The low levels of the bare nuclei of H₂S with one electron, SH₂¹⁷⁺

Nuclei 1–3, of charges 1, 16, 1, are fixed in the xy plane with R₁₂ = 2.5, R₂₃ = 2.5 and an angle of 150° at 2, which the x axis bisects. An electron in ℝ³, at distances r₁, r₂, r₃ from them, has H = −½Δ − 1/r₁ − 16/r₂ − 1/r₃ in atomic units. Which levels lie below −24.5, and in what order?

Bounds are rounded outwards (lower ones down, upper ones up). Gaps come from the printed bounds.

The point group C₂v makes the sites within {1,3} equivalent. Its 4 symmetry sectors are named here by a function that belongs to each, about the centroid, (s) being the invariant one. The second level of (s) is called 2(s). One s orbital on each of the 3 sites spans 2×(s) and (y), and the 9 p orbitals span 3×(s), 3×(y), 2×(z) and (yz).

Charge 16 alone has shells at −128, −32 and −128/9, and the others add −0.800 at its site. First-order perturbation theory within each shell is uncertified, and its states, described in brackets, needn't resemble the true ones. Matched to each sector's levels by rank, it puts 1(s) (1s) near −128.8, 2(s) (mostly 2s) near −32.81, 1(y) (2p) near −32.81, 1(z) (2p) near −32.80 and 3(s) (mostly 2p) near −32.78.

By Birman–Schwinger, the levels below −(7)²/2 are as many as the eigenvalues above 7 of Σ ZᵢPᵢₙ/n, where Zᵢ is site i's charge and Pᵢₙ projects on its shell n of Sturmians (hydrogen orbitals with exponent 7) in the inner product of −½Δ + 24.5. Past shell N, replacing 1/n by 0 can only lower that count, and by 1/(N+1) only raise it. The larger count is finite once 18/(N+1) < 7, from N = 2 on. Interval arithmetic gives these numbers of levels in each sector, and of states in all:
N | (s) | (y) | (z) | others | states | time
2 | 3 | 1 | 1 | 0 | 5 | 20 ms
So exactly 5 states, not counting spin, lie below −24.5.

Moving the exponent from 7 until a count changes encloses each level E.
level | N=4 (50 ms) | N=8 (0.2 s) | N=15 (4.3 s) | functions | last gap/(−E)
1(s) | [−134.5, −127.9] | [−131.6, −127.9] | [−130.1, −127.9] | 1052 | 2%
2(s) | [−35.3, −31.9] | [−33.9, −32.0] | [−33.18, −32.64] | 1052 | 2%
3(s) | [−35.3, −31.9] | [−33.9, −32.0] | [−33.06, −32.31] | 1052 | 2%
1(y) | [−35.3, −31.9] | [−33.9, −32.0] | [−33.07, −32.32] | 988 | 2%
1(z) | [−35.3, −31.9] | [−33.9, −32.0] | [−33.06, −32.31] | 868 | 2%
Of 7 pairs of levels in different sectors, these columns order 2, 2 and 2. N = 15 proves 1(s) < (2(s), 1(y), 3(s), 1(z), not fully ordered).

The counts are also what Lehmann's method needs. If (H−λ)(H+24.5) is negative on the span of m independent trial functions of a sector, the top m of its counted levels lie above λ. With Ritz's upper bounds, even-tempered s, p, d and f Gaussians of that symmetry give
1(s) in [−128.8040, −128.7998], 2(s) in [−32.826, −32.813] and 3(s) in [−32.794, −32.782] (182 functions, 2.0 s);
1(y) in [−32.8136, −32.8047] (139 functions, 1.7 s);
1(z) in [−32.8053, −32.7963] (77 functions, 1.1 s).
Taking the better of each pair of bounds, 1(s) < (2(s), 1(y), 1(z), not fully ordered) < 3(s).

Among the pairs of levels in different sectors that the first-order estimate orders, these bounds confirm 5 and reverse none.

With all lengths times 0.5, N = 15 gives 1(s) in [−130.2, −128.8], 2(s) in [−33.87, −33.47], 1(y) in [−33.71, −33.49], 1(z) in [−33.64, −33.42] and 3(s) in [−33.63, −33.34]. These enclosures don't show that any pair changes order.